An electron in a layer with an electric field and a magnetic field: local-energy bounds

In effective atomic units, H = −½ d²/dz² + 0.1z + 0.005(z − 3)² acts in the 1D continuum region 0 < z < 6, with ψ = 0 on both walls. The electric force is 0.1, towards the left wall. A magnetic field B = 0.1 lies in the plane of the walls, and the momentum along them centres its parabola at z = 3. Bound E, the lowest level, from both sides.

Bounds, including intermediate ones, are rounded outwards (lower ones down, upper ones up). Gaps and shortfalls come from the printed numbers.

Since 0.045 + 0.07z + 0.005z² ≥ 0.045, and the lowest level without it is at least 0.137, E ≥ 0.1820.

Put z = 6x and write ψ = f(x). On 0 < x < 1,
  Hf = [−25f″ + (81 + 756x + 324x²)f]/1800.
The boundary conditions are f(0) = 0 and f(1) = 0. If f > 0 inside, E lies between the extremes of the local energy e = Hf/f (Barta). For e to stay finite, f needs f″(0) = 0 and f″(1) = 0.

For f = a₀ + a₁x + a₂x² + a₃x³ + a₄x⁴ that means a₀ = 0, a₂ = 0, a₀ + a₁ + a₂ + a₃ + a₄ = 0 and a₂ + 3a₃ + 6a₄ = 0, so f = x − 2x³ + x⁴ = x(1 − x)(1 + x − x²). Then e = (127 + 279x + 333x² − 144x³ − 108x⁴)/(600 + 600x − 600x²), which is least at x = 0 and greatest at x = 1, so 127/600 ≤ E ≤ 487/600.

Degree 5 allows:
  f = x(1 − x)(2 + 2x − 6x² + 3x³) = 2x − 8x³ + 9x⁴ − 3x⁵,
  f′ = 2 − 24x² + 36x³ − 15x⁴,
  f″ = −48x + 108x² − 60x³,
  1800·Hf = 1362x − 1188x² + 1500x³ − 5319x⁴ + 3969x⁵ + 648x⁶ − 972x⁷,
  e = (454 + 58x + 558x² − 1215x³ + 108x⁴ + 324x⁵)/(1200 + 1200x − 3600x² + 1800x³).
Expand both polynomials in x^j(1 − x)^(5 − j):
j | numerator | denominator | ratio
0 | 454 | 1200 | 0.378
1 | 2328 | 7200 | 0.323
2 | 5330 | 13200 | 0.404
3 | 5347 | 10200 | 0.524
4 | 1854 | 3600 | 0.515
5 | 287 | 600 | 0.478
The denominators are positive, so f has no other zero and e is a weighted mean of the ratios. Rows 1 and 3, rounded outwards, prove 0.323 ≤ E ≤ 0.525. Subdivision sharpens that to 0.360 ≤ E ≤ 0.498, with e least near x = 0.12.

Degree 10 does better:
  f = x(1 − x)(23 + 23x − 79x² − 22x³ + 141x⁴ − 69x⁵ − 51x⁶ + 56x⁷ − 14x⁸) = 23x − 102x³ + 57x⁴ + 163x⁵ − 210x⁶ + 18x⁷ + 107x⁸ − 70x⁹ + 14x¹⁰,
  f′ = 23 − 306x² + 228x³ + 815x⁴ − 1260x⁵ + 126x⁶ + 856x⁷ − 630x⁸ + 140x⁹,
  f″ = −612x + 684x² + 3260x³ − 6300x⁴ + 756x⁵ + 5992x⁶ − 5040x⁷ + 1260x⁸,
  1800·Hf = 17163x + 288x² − 82310x³ + 85005x⁴ + 4347x⁵ − 25114x⁶ + 21510x⁷ − 77265x⁸ + 81054x⁹ − 17118x¹⁰ − 12096x¹¹ + 4536x¹²,
  e = (17163 + 17451x − 64859x² + 20146x³ + 24493x⁴ − 621x⁵ + 20889x⁶ − 56376x⁷ + 24678x⁸ + 7560x⁹ − 4536x¹⁰)/(41400 + 41400x − 142200x² − 39600x³ + 253800x⁴ − 124200x⁵ − 91800x⁶ + 100800x⁷ − 25200x⁸).
Expand both polynomials in x^j(1 − x)^(10 − j):
j | numerator | denominator | ratio
0 | 17163 | 41400 | 0.41457
1 | 189081 | 455400 | 0.41520
2 | 864535 | 2093400 | 0.41298
3 | 2189070 | 5281200 | 0.41450
4 | 3419577 | 8166600 | 0.41873
5 | 3461201 | 8253000 | 0.41939
6 | 2353215 | 5664600 | 0.41542
7 | 1109280 | 2664000 | 0.41640
8 | 349654 | 831600 | 0.42046
9 | 66036 | 158400 | 0.41689
10 | 5988 | 14400 | 0.41583
Rows 2 and 8 prove 0.41298 ≤ E ≤ 0.42046. Subdivision sharpens that to 0.41449 ≤ E ≤ 0.41768, with e least near x = 0.14.

The next level is Δ ≈ 0.452 higher. Polynomials fitted to flatten e about a numerical solution's energy, checked exactly, give:
degree | lower | upper | gap/Δ | seconds
6 | 0.395 | 0.457 | 0.14 | 0.008
8 | 0.4152 | 0.4173 | 0.0046 | 0.01
10 | 0.41606 | 0.41641 | 7.7e-4 | 0.02
12 | 0.416230 | 0.416245 | 3.3e-5 | 0.02
15 | 0.416237086 | 0.416237144 | 1.3e-7 | 0.04

At E ≈ 0.4162 the eigenfunction's series begins x − 4.45x³ + 2.52x⁴ + 6.60x⁵, and f/23 begins x − 4.43x³ + 2.48x⁴ + 7.09x⁵. The printed f of degree 10 has ⟨z⟩ ≈ 2.487, against 2.483 for the eigenfunction (both uncertified). Its bounds are 0.0071 Δ apart, while its mean energy is only 4.7e-6 Δ above E (from unrounded values). The comparison bound falls short of the best upper bound by 0.52 Δ (potential's minimum).

The lowest level of H + gz is concave in g, with slope ⟨z⟩. Local-energy bounds put it above 0.4187178 at g = 0.001, above 0.4137518 at g = −0.001 and below 0.4162372 at g = 0. The two chords give 2.4806 ≤ ⟨z⟩ ≤ 2.4854.